Free energy of the spin-½ Heisenberg ferromagnet in a field on the CdSO₄ net with two types of bond at T = 4

The infinite CdSO₄ net has sites A and B in each cell (x,y,z). With a bare letter meaning cell 0, the bonds of type 1 are the translates of A–A(0,1,0), A–B and A–B(0,0,−1); those of type 2 are the translates of B–B(1,0,0). Each site has Pauli matrices σ = (X, Y, Z), and H is the sum of −σᵢ·σⱼ over bonds of type 1, −(1/4) σᵢ·σⱼ over bonds of type 2 and −Zᵢ over sites. Bound f = −T ln tr e^(−H/T) per site.

Bounds are rounded outwards (lower ones down, upper ones up). Gaps and their scale Δ come from the printed numbers, and Δ is rounded up.

Cover the lattice with copies of a tile of N sites. The product of their Gibbs states gives Nf ≤ −T ln tr e^(−H_tile/T) + ⟨cut bonds⟩ (Gibbs–Bogoliubov).

The tile 1 = A, 2 = B has these levels, with Sᶻ = ΣZᵢ/2.
total spin 0: 3
total spin 1: −1
These are without the field, which adds −2 Sᶻ.
The trace is e^(3/4) + e^(1/4) + e^(−1/4) + e^(−3/4) ≈ 4.6522, and the cut bonds add −0.1862, so f ≤ −3.1677.

The tile 1 = A(0,−1,0), 2 = B(0,−1,0), 3 = A, 4 = B, repeated by (1,0,0), (0,2,0) and (0,0,1), has these levels.
total spin 0: 3 − 2√3, 3 + 2√3
total spin 1: 1 − 2√2, 1, 1 + 2√2
total spin 2: −3
These are without the field, which adds −2 Sᶻ.
The trace is e^(7/4) + e^(5/4) + e^(0.96) + e^(3/4) + e^(0.46) + … ≈ 23.67, and the cut bonds add −0.358, so f ≤ −3.2537.

The tile 1 = B(0,0,−1), 2 = A(0,−1,0), 3 = B(0,−1,0), 4 = A, 5 = A(0,1,0), 6 = B(0,1,0), repeated by (1,0,0), (0,3,0) and (0,0,1), has these levels.
total spin 0: 1 − 2√2, 5 − 2√6, 3, 1 + 2√2, 5 + 2√6
total spin 1: −3.325, −2.795, −1.425, 0.022, 1.842, 2.699, 4.280, 6.075, 7.629
total spin 2: −2 − √5, −√13, −1, −2 + √5, √13
total spin 3: −5
These are without the field, which adds −2 Sᶻ.
With them unrounded, the trace is e^(11/4) + e^(9/4) + e^(2.06) + e^(1.90) + e^(7/4) + … ≈ 120.6, and the cut bonds add −0.513, so f ≤ −3.2804.

These are the bounds from the tiles found to keep the most squared coupling, with times that leave out that search.
N | bonds kept | f ≤ | time
2 | 1 of 4 | −3.1677 | 0.01 s
4 | 3 of 8 | −3.2537 | 0.02 s
6 | 5 of 12 | −3.2804 | 0.03 s
8 | 8 of 16 | −3.3321 | 0.05 s
12 | 13 of 24 | −3.3567 | 3 s

Now order the sites by z, then y, then x, then letter. Give each a shield, a few earlier sites, and let h be its bonds to earlier sites plus its field. By strong subadditivity, f is at least the mean over sites of ⟨h⟩ − T[S(site and shield) − S(shield)]. Each term alone is at least −T ln λmax(R), where R is e^(−h/T) traced over the site.
A has the earlier neighbours A(0,−1,0), B(0,0,−1), and R has eigenvalues 2.063, 2.266, 2.511, 2.767. Its shield then grows by B(0,1,−1), B(−1,0,0), B(0,2,−1).
B has the earlier neighbours A, B(−1,0,0), and R has eigenvalues 2.105, 2.118, 2.315, 2.422. Its shield then grows by B(0,−1,0), A(1,−1,0), B(1,0,−1).
So −2 ln(2.767 × 2.422) gives f ≥ −3.81. The Markov entropy decomposition instead minimizes that mean over density matrices that agree wherever their images under H's symmetries overlap, with shields grown to k sites. Its gap to the best tiling's f ≤ −3.3567 is given relative to Δ = 0.729, the most that the best lower bound lets f lie below −T ln 2.
k | unknown averages | f ≥ | gap/Δ | time
2 | 20 | −3.5774 | 30% | 0.1 s
3 | 68 | −3.5188 | 22% | 0.3 s
4 | 276 | −3.5071 | 21% | 0.7 s
5 | 1035 | −3.5010 | 20% | 7 s

These are some uncertified averages in the density matrices that attain those bounds.
average | k = 2 | k = 3 | k = 5
⟨XX⟩ on A, A(0,1,0) | 0.183 | 0.158 | 0.146
⟨ZZ⟩ on A, A(0,1,0) | 0.351 | 0.352 | 0.361
⟨XX⟩ on A, B | 0.183 | 0.158 | 0.151
⟨ZZ⟩ on A, B | 0.334 | 0.335 | 0.340
⟨XX⟩ on B, B(1,0,0) | 0.115 | 0.109 | 0.051
⟨ZZ⟩ on B, B(1,0,0) | 0.257 | 0.268 | 0.233
⟨Z⟩ on A | 0.456 | 0.487 | 0.497
⟨Z⟩ on B | 0.414 | 0.435 | 0.442
⟨ZZ⟩ on A, B(0,1,−1) | 0.405 | 0.270 | 0.252

For comparison, the high-temperature series −T ln 2 − (179/64)T⁻¹ − (15/128)T⁻² + (9743/6144)T⁻³ is no bound. It is set beside the bounds on f here.
T | k = 3 ≥ | tiles ≤ | series
16 | −11.271 | −11.225 | −11.265
8 | −5.910 | −5.821 | −5.894
4 | −3.519 | −3.356 | −3.454
2 | −2.771 | −2.601 | −2.616
1 | −2.642 | −2.588 | −2.021